Three neutrons in the 0i13/2 shell with an attraction in J = 12 pairs alone: bounds on the lowest I = 9/2 level

Three neutrons occupy one j = 13/2 orbit, a finite basis of 14 states. In MeV,
H = −n₁₂,
where n_J counts the pairs of angular momentum J = 0, 2, …, 12. The lowest level thus has as many J = 12 pairs as its quantum numbers permit. Bound E, the lowest of the two levels with total spin I = 9/2.

After allowing for any numerical error, bounds are rounded outwards (lower ones down, upper ones up), and the certificate's collected terms down. Gaps and percentages come from the printed numbers.

⟨H⟩ depends only on the mean n_J ≥ 0, so minimizing it under any conditions that every state obeys bounds E from below. There are 3·2/2 = 3 pairs, so E ≥ 3·(−1) = −3. Written as a sum over pairs, I² fixes X = 6 n₂ + 20 n₄ + 42 n₆ + 72 n₈ + 110 n₁₀ + 156 n₁₂ at I(I + 1) + 3·1·j(j + 1) = 99/4 + 585/4 = 171. These sum rules give −1.10, at n₀ = 99/52 and n₁₂ = 57/52.

The square of the rank-k multipole operator (k = 2, …, 13) can't be negative. Recoupled into pairs, it is G_k = 3 + 2 Σ R_k(J) n_J ≥ 0, with R_k(J) = −14{13/2 13/2 J; 13/2 13/2 k} (a 6j symbol). With v particles unpaired (the seniority), the quasi-spin Casimir gives n₀ = (3 − v)(13 − v)/28. Only v = 3 occurs here, so n₀ = 0.

Of these 13 inequalities the minimum violates seven. Each step imposes the violated one that raises the bound most. Only the closest runners-up are named, and bounds come from the unrounded minima.
1. G₃ = 3 − (48620 n₀ + 31603 n₂ + 2105 n₄ − 19994 n₆ − 16654 n₈ + 10725 n₁₀ + 17303 n₁₂)/24310 is −1.59 there. Imposing G₃ ≥ 0 gives E ≥ −1.00, at n₂ ≈ 1.75, n₄ ≈ 0.259 and n₁₂ ≈ 0.996. In its place, n₀ ≤ 0 would give −1.02, G₁₃ (which was −0.81) would give −1.05 and G₅ (which was −1.7) would give −1.06.
Now all 13 hold. For a certificate, subtract the conditions with rounded multipliers, collect terms, and give all 3 pairs the lowest coefficient:
H ≥ H − 0.081 G₃ + 0.007 (X − 171)
≥ −1.440 + 0.162 n₀ + 0.147 n₂ + 0.147 n₄ + 0.227 n₆ + 0.448 n₈ + 0.805 n₁₀ + 0.149 n₁₂
≥ −1.440 + 3·0.147 ≥ −1.00.
Leaving out one group at a time, the linear program falls to −1.02 without the odd-rank G_k, and can spare seniority or the even-rank G_k.

Trial states in this sector bound E from above. The best I = 9/2 vector in 18 determinants (30 ms), with n_J ≈ 0, 0.86, 0.02, 0.85, 0.27, 1.00, 0, gives E ≤ 0.01. (A state of greatest G₂ does as well, to two decimals.) The best vector's excess of 1.01 MeV over −1.00 comes from the certificate's terms (multiplier times value in the unrounded state), led by 0.658·1.00 for n₁₀ (65%), 0.081·2.32 for G₃ (19%), 0.301·0.272 for n₈ (8%) and 0.08·0.850 for n₆ (7%). The other 1% is rounding.

For O of the form a†a†a† (T1) or a†a†a (T2), the three-body terms of O†O + OO† ≥ 0 cancel, which leaves 34 matrix conditions on the n_J, of size ≤ 7. Step 1 violates eight, above all T2 at rank 19/2. That one implies −65 n₀ − 53 n₂ + 76 n₄ + 125 n₆ + 97 n₈ + 56 n₁₀ + 30 n₁₂ ≥ 0, where step 1 has −43, and this cut alone gives −0.97. With all 34, a minimum (uncertified) has n_J ≈ 0, 1.38, 0.66, 0.00, 0.00, 0.00, 0.96.
conditions | E ≥ | gap | time
sum rules | −1.10 | 111% | <1 ms
linear program | −1.00 | 101% | 1 ms
+ T1 | −1.00 | 101% | 20 ms
+ T2 | −0.96 | 97% | 60 ms
Gaps to the upper bound are shares of the 1 MeV spread of the pair energies. So −0.96 ≤ E ≤ 0.01 MeV, with the lower bound from the T2 row, whose own certificate isn't printed.

Nearby spins have these numbers of levels, two lower bounds and upper bound.
I | levels | linear program | + T1, T2 | E ≤
3/2 | 1 | −0.85 | −0.78 | 0.01
5/2 | 1 | −0.89 | −0.83 | 0.01
7/2 | 1 | −0.94 | −0.90 | 0.01
9/2 | 2 | −1.00 | −0.96 | 0.01
11/2 | 2 | −1.08 | −1.04 | −0.99
13/2 | 2 | −1.17 | −1.14 | −1.00
15/2 | 2 | −1.27 | −1.24 | −0.99
17/2 | 2 | −1.39 | −1.36 | −1.00
A further trial vector, of unrestricted spin, puts the ground state at or below −2.28. Run on all 15 possible spins, listed or not, the linear program leaves I = 29/2 or 33/2 for it, the least bound among the rest being −2.16 at I = 27/2. Adding T1 and T2 proves that I = 33/2, the least bound among the rest being −2.16 at I = 27/2, where only the linear program was run.